The Hartree–Fock weight in 1,3,4-thiadiazole, from energy moments

1,3,4-Thiadiazole, C₂H₂N₂S, is the planar ring S–CH–N–N–CH, numbered 1 to 5 in that order. The ring atoms lie on a circle in the yz plane, with z pointing from its centre to S1 and numbers increasing from +z towards +y, and outside bonds are radial. Its bonds, and their symmetric copies, are S1–C2 = 1.73, C2–N3 = 1.31, N3–N4 = 1.34 and C–H = 1.09 Å. Ĥ is the Coulomb Hamiltonian of 6 π electrons (38 more are frozen) in 5 orbitals: π₁² π₂² π₃² of Hartree–Fock (RHF) in cc-pVDZ, and the 2 virtual π combinations closest to the STO-3G space. Its rounded integrals define a finite-basis problem, not the continuum one. Energies are in mEh, with totals counted from E(RHF) = −583.271 Eh. The Fock levels are π₁ −598 (25% each on N3 and N4), π₂ −404 (68% on S1), π₃ −392 (33% each on C2 and C5), π₄ 179 (33% each on C2 and C5) and π₅ 290 (33% each on N3 and N4). Percentages are uncertified weights of orbitals on atoms and, below, of vectors in excitations i → a of the RHF determinant (only the largest are listed).

ψ is the lowest of 28 ¹A₁ states (in C₂v), with energy E₀. Bound w = |⟨Φ|ψ⟩|², for the RHF determinant Φ, from its Lanczos coefficients a_k (diagonal) and b_k, which encode its energy moments, and a sharp floor under the second level. Bounds are rounded outwards. Widths are taken from the printed bounds; other table entries, intermediate steps and diagnostics use unrounded values.

As exceptions, (V/D)², the share of the variance and the share of the slack come from the printed numbers.

The second ¹A₁ level (55% π₂ → π₄), rounded down, is β = 251. A verified Cholesky factorization of Ĥ − β plus a rank-one term proves that only ψ lies below it (this step needs the whole matrix, and is not timed below). So w is Φ's whole weight below 251. These are the heaviest excitations in ψ, each with the norm V and mean energy D of its part of ĤΦ, and the first-order weight (V/D)² (all uncertified):
excitation | coupling V | energy D | (V/D)² | weight in ψ
π₁ π₃ → π₄ π₅ | 106 | 1064 | 0.0099 | 0.020
π₃² → π₄² | 82 | 635 | 0.017 | 0.018
π₂ π₃ → π₄ π₅ | 72 | 851 | 0.0072 | 0.0082
π₃² → π₅² | 86 | 861 | 0.010 | 0.0065
π₁ π₂ → π₅² | 54 | 1178 | 0.0021 | 0.0043

Their V² make up 75% of the variance, b₁² = 211.31². With a₁ = 0, Cantelli's inequality gives w ≥ 251²/(251² + 211.31²) ≈ 0.585. Next, a₂ = 837.29, so the Ritz values are 418.645 ∓ √(418.645² + 211.31²) = −50.31 and 887.60. As E₀ is below the first, averaging (Ĥ − 887.60)² in Φ gives w ≤ (211.31² + 887.60²)/937.91² ≈ 0.947 (Gauss). For the other side, the pivots of the Lanczos matrix minus β start from d₁ = −251, with d₂ = 837.29 − 251 + 211.31²/251 = 764.2. Closing the chain with a* = β + b₂²/d₂ = 251 + 309.27²/764.2 = 376.2 makes β an eigenvalue, with the levels −65.1, 251 and 1027.6 (Gauss–Radau) and the lowest eigenvector (1, −0.3082, 0.2160). No spectrum with these moments has less weight below β (Chebyshev–Markov–Stieltjes), so w ≥ 1/(1 + 0.3082² + 0.2160²) ≈ 0.875.

Repeating this for 7 steps (0.6 ms to find a_k and b_k), the lowest levels also enclose E₀ (Lehmann, Ritz). The last column uses the uncertified w = 0.93159:
k | a_k | b_k | d_k | a* | E₀ ≥ | E₀ ≤ | w ≥ | w ≤ | width/(1 − w)
1 | 0 | 211 | −251 | 73 | −177.9 | 0 | 0.585 | 1 | 6.1
2 | 837 | 309 | 764 | 376 | −65.2 | −50.3 | 0.875 | 0.947 | 1.1
3 | 1349 | 469 | 973 | 477 | −56.1 | −54.2 | 0.923 | 0.936 | 0.19
4 | 1200 | 487 | 723 | 579 | −55.16 | −54.83 | 0.9300 | 0.9327 | 0.039
5 | 1354 | 549 | 775 | 640 | −55.010 | −54.945 | 0.93131 | 0.93195 | 0.0094
6 | 1124 | 417 | 484 | 611 | −54.988 | −54.975 | 0.93153 | 0.93169 | 0.0023
7 | 920 | 285 | 309 | 513 | −54.9849 | −54.9832 | 0.931578 | 0.931603 | 0.00037

At k = 3, 66% of the slack is in the lower bound, whose spectrum puts 0.021 at 251. The true second level has 0.00051, and the heaviest excited levels have 0.013 at 570 (40% π₃² → π₄²), 0.011 at 641 (31% π₂² → π₄²) and 0.011 at 745 (29% π₃² → π₅²), uncertified. Lowering β to 98 or 6 would leave w ≥ 0.900 or 0.780. Knowing E₀ = −54.98 would give Eckart's w ≥ 251/305.98 ≈ 0.820, and Gordon's w ≤ 1/(1 + (54.98/211.31)²) ≈ 0.937, and then [0.9228, 0.9327] at k = 2, [0.9304, 0.9319] at k = 3 and [0.93141, 0.93166] at k = 4.